Moment hierarchy for the spin-1/2 Heisenberg model on the pendant-spin square-kagome lattice, J = (1, 1, 1, 1)

Spins 1/2 sit on the infinite square-kagome lattice with one extra site hanging from every site. Its 2D cell has twelve sites (A1, A2, B1 to B4, C1, C2, D1 to D4), and B3(0,−1) is B3 shifted by (0,−1) cells. Each cell's 18 bonds form four symmetry classes:
class 1, J₁ = 1: A1–B1, A1–B2, A1–B3(0,−1), A1–B4(0,−1), A2–B1(−1,0), A2–B2, A2–B3(−1,0), A2–B4 (making a connected net)
class 2, J₂ = 1: B1–B2, B1–B3, B2–B4, B3–B4 (making squares)
class 3, J₃ = 1: A1–C2, A2–C1 (to the pendant sites, making dimers)
class 4, J₄ = 1: B1–D1, B2–D3, B3–D4, B4–D2 (to the pendant sites, making dimers)
H = Σ J Sᵢ·Sⱼ counts each bond once, with ħ = 1. Bound the ground-state energy per site, e.

Bounds and proved ranges are rounded outwards (lower ends down, upper ends up), and a tiny safety margin can shift even round values. Gaps and percentages come from the printed numbers.

Let c₁, c₂, c₃, c₄ be the means of ⟨S·S⟩ over each class. Then e = (2/3)c₁ + (1/3)c₂ + (1/6)c₃ + (1/3)c₄. Squares give a first bound. Their four-spin terms cancel by S×S = iS, and an unbonded pair is given its extreme S·S.
Let S be A1's spin, and L₁ the sum over B1, B2, B3(0,−1), B4(0,−1) and L₃ the spin of C2. For U = −2S − 0.2 L₁ − 0.5 L₃ + iS×(0.4 L₁ + L₃) and V = 1 + S·(0.4 L₁ + L₃),
  0 ≤ U†·U + V² = 4 + 2.88 S·L₁ + 6S·L₃ + 0.16 L₁² + 0.8 L₁·L₃ + L₃².
On average S·L₁ = 4c₁, S·L₃ = c₃, L₁² ≤ 5 + 4c₂, L₁·L₃ ≤ 1 and L₃² = 0.75, so 11.52 c₁ + 0.64 c₂ + 6c₃ ≥ −6.35.
Let S be B1's spin, and L₁ the sum over A1, A2(1,0), L₂ the sum over B2, B3 and L₄ the spin of D1. For U = −2S − 0.2 L₁ − 0.2 L₂ − 0.5 L₄ + iS×(0.4 L₁ + 0.4 L₂ + L₄) and V = 1 + S·(0.4 L₁ + 0.4 L₂ + L₄),
  0 ≤ U†·U + V² = 4 + 2.88 S·L₁ + 2.88 S·L₂ + 6S·L₄ + 0.16 L₁² + 0.32 L₁·L₂ + 0.8 L₁·L₄ + 0.16 L₂² + 0.8 L₂·L₄ + L₄².
On average S·L₁ = 2c₁, S·L₂ = 2c₂, S·L₄ = c₄, L₁² ≤ 2, L₁·L₂ ≤ 0.5 + 2c₁, L₁·L₄ ≤ 0.5, L₂² ≤ 2, L₂·L₄ ≤ 0.5 and L₄² = 0.75, so 6.4 c₁ + 5.76 c₂ + 6c₄ ≥ −6.35.
Multiplying by 0.02741 and 0.05482 and adding gives e ≥ −0.52217 + R, with the remainder R = 0.00006 c₁ + 0.00003 c₂ + 0.00221 c₃ + 0.00442 c₄ (rounded away from zero). Since c₁ ≥ −3/4, c₂ ≥ −3/4, c₃ ≥ −3/4 and c₄ ≥ −3/4, R ≥ −0.00504. So e ≥ −0.5273.

Any state bounds e from above. These repeat a unit along the given cell vectors, perhaps with commuting or disjoint gates on top, so that interval arithmetic can evaluate them on the infinite lattice.
optimized unit | repeated by | e ≤
twelve unentangled spins | (1,0) (0,1) | −0.25 + 10⁻⁶
twelve spins with 18 commuting gates exp(−iθSᶻSᶻ), one a bond, in local axes | (1,0) (0,1) | −0.3915
one 12-site cluster | (1,0) (0,1) | −0.4343
one 12-site cluster joined by two 4-site gates | (1,0) (0,1) | −0.4482

The matrix ⟨P†Q⟩ over any list of operators is positive semidefinite in every state. A ground state averaged over symmetries keeps its energy, so entries can be equated under translations and 8 point operations, and many vanish or coincide by spin symmetries and time reversal. Optimizing over the remaining entries, or moments, is a semidefinite program, whose dual certificate is verified in interval arithmetic. Lists are centred on A1, B1, C1 and D1, with 1 included, and reach is the sum of an operator's sites' distances from the centre, in bonds. For example, with A1, B1, C2 as sites 0 to 2, the matrix's real part, summed over components, includes
P \ Q | S₀ | S₁ | S₂ | iS₀×S₁ | iS₀×S₂
S₀ | 3/4 | c₁ | c₃ | −c₁ | −c₃
S₁ | c₁ | 3/4 | ⟨S₁·S₂⟩ | c₁ | 0
S₂ | c₃ | ⟨S₁·S₂⟩ | 3/4 | 0 | c₃
iS₀×S₁ | −c₁ | c₁ | 0 | 3/8 − (1/2)c₁ | (1/2)⟨S₁·S₂⟩
iS₀×S₂ | −c₃ | 0 | c₃ | (1/2)⟨S₁·S₂⟩ | 3/8 − (1/2)c₃

rung | operators added (how many at each centre) | moments | e ≥ | relative gap to −0.4482 | uncertified c₁, c₂, c₃, c₄ | seconds
1 | Sᵢ to reach 1 (6+6+2+2) | 12 | −0.7501 | 67% | −0.37, −0.38, −0.75, −0.75 | <0.1
2 | Sᵢ to reach 3 (36+36+18+17) | 114 | −0.7501 | 67% | −0.38, −0.38, −0.75, −0.75 | <0.1
3 | Sᵢ·Sⱼ on bonds to reach 4 (25+23+7+7) | 192 | −0.5654 | 26% | −0.25, −0.25, −0.63, −0.63 | 0.1
4 | Sᵢ×Sⱼ on bonds to reach 4 (25+23+7+7) | 345 | −0.4633 | 3.4% | −0.16, −0.17, −0.60, −0.60 | 0.1
5 | rank-2 SᵢSⱼ on bonds to reach 4 (25+23+7+7) | 345 | −0.4633 | 3.4% | −0.16, −0.17, −0.60, −0.60 | 0.1
6 | products of spins two steps apart to reach 2 (60+57+12+12) | 791 | −0.4622 | 3.1% | −0.16, −0.16, −0.61, −0.60 | 0.5
7 | three-spin products to reach 3 (88+88+16+16) | 1245 | −0.4586 | 2.3% | −0.15, −0.15, −0.62, −0.62 | 2
8 | Sᵢ·Sⱼ on bonds to reach 6 (49+50+25+23); Sᵢ×Sⱼ on bonds to reach 6 (49+50+25+23); rank-2 SᵢSⱼ on bonds to reach 6 (49+50+25+23); products of spins two steps apart to reach 4 (192+186+60+57) | 4336 | −0.4565 | 1.9% | −0.14, −0.15, −0.63, −0.62 | 32
Rank 2 is the symmetric traceless part of the tensor product, and pairs two steps apart get all three products. Three-spin products live on connected triples, as Sᵢ(Sⱼ·Sₖ) and Sᵢ·(Sⱼ×Sₖ). The levels of a two-arm star require c₁ + c₃ ≥ −1, but rungs 1 and 2 have −1.12 and −1.13. Rung 3 has −0.88.

Starting from rung 7's −0.4586, each group of operators is either dropped or extended by one shell, and the extensions' gains were used to choose rung 8:
operators | e ≥ if dropped | next reach (how many) | moments | e ≥ if extended
Sᵢ | −0.4595 | 4 (64+65+36+36) | 1984 | −0.4585
Sᵢ·Sⱼ on bonds | −0.4587 | 5 (45+42+19+19) | 1485 | −0.4585
Sᵢ×Sⱼ on bonds | −0.4596 | 5 (45+42+19+19) | 1723 | −0.4570
rank-2 SᵢSⱼ on bonds | −0.4586 | 5 (45+42+19+19) | 1963 | −0.4586
products of spins two steps apart | −0.4591 | 3 (96+99+12+12) | 1682 | −0.4576
three-spin products | −0.4622 | 4 (136+140+16+16) | 2980 | −0.4575
Dropping three-spin products costs most, 0.0036 or 35% of that rung's gap. Of the extensions that were run, that of Sᵢ×Sⱼ on bonds gains most, 0.0016 or 15% of that rung's gap. Adding Sᵢ·Sⱼ on bonds gained 0.1847 at first, but only 0.0001 of that is lost by dropping them now.

Rung 8 raises the −0.5273 worked out above to −0.4565, with a separate certificate that isn't printed. So −0.4565 ≤ e ≤ −0.4482, which is 0.1982 to 0.2065 below the unentangled state's −0.25. Diagonalizing 12 sites with periods (1,0) (0,1) gives an uncertified −0.4489. Minimizing and maximizing a mean under rung 7 and e ≤ −0.4482 bounds it too.
symmetry-averaged mean | rung 8, uncertified | best trial state | proved range
c₁ | −0.142 | −0.109 | −0.223 to −0.073
c₂ | −0.147 | −0.160 | −0.280 to −0.019
c₃ | −0.627 | −0.664 | not run
c₄ | −0.625 | −0.636 | −0.696 to −0.503
S·S on A1–D1 (2 steps) | 0.112 | not run | 0.044 to 0.168
S·S on A1–B3 (2 steps) | 0.027 | not run | −0.083 to 0.117
S·S on A1–D2 (3 steps) | −0.028 | not run | −0.168 to 0.116
S·S on A1–C1 (3 steps) | −0.040 | not run | not run
S·S on A1–D1(−1,0) (4 steps) | 0.021 | not run | not run

At other values of J₂, rung 7 and a state with commuting gates, its repeating unit and angles chosen afresh for each row, give these bounds, beside the rung's uncertified means:
J₂ | e ≥ | e ≤ | relative gap | c₁ | c₂ | c₃ | c₄ | S·S on A1–D1
0.25 | −0.4462 | −0.4098 | 8.9% | −0.22 | 0.04 | −0.54 | −0.64 | 0.17
0.5 | −0.4450 | −0.4022 | 11% | −0.20 | −0.02 | −0.56 | −0.65 | 0.15
0.75 | −0.4489 | −0.3962 | 13% | −0.17 | −0.08 | −0.59 | −0.65 | 0.13
1.25 | −0.4740 | −0.4099 | 16% | −0.12 | −0.22 | −0.65 | −0.58 | 0.10
1.5 | −0.4949 | −0.4341 | 14% | −0.10 | −0.28 | −0.67 | −0.53 | 0.08
2 | −0.5491 | −0.4898 | 12% | −0.07 | −0.36 | −0.70 | −0.43 | 0.05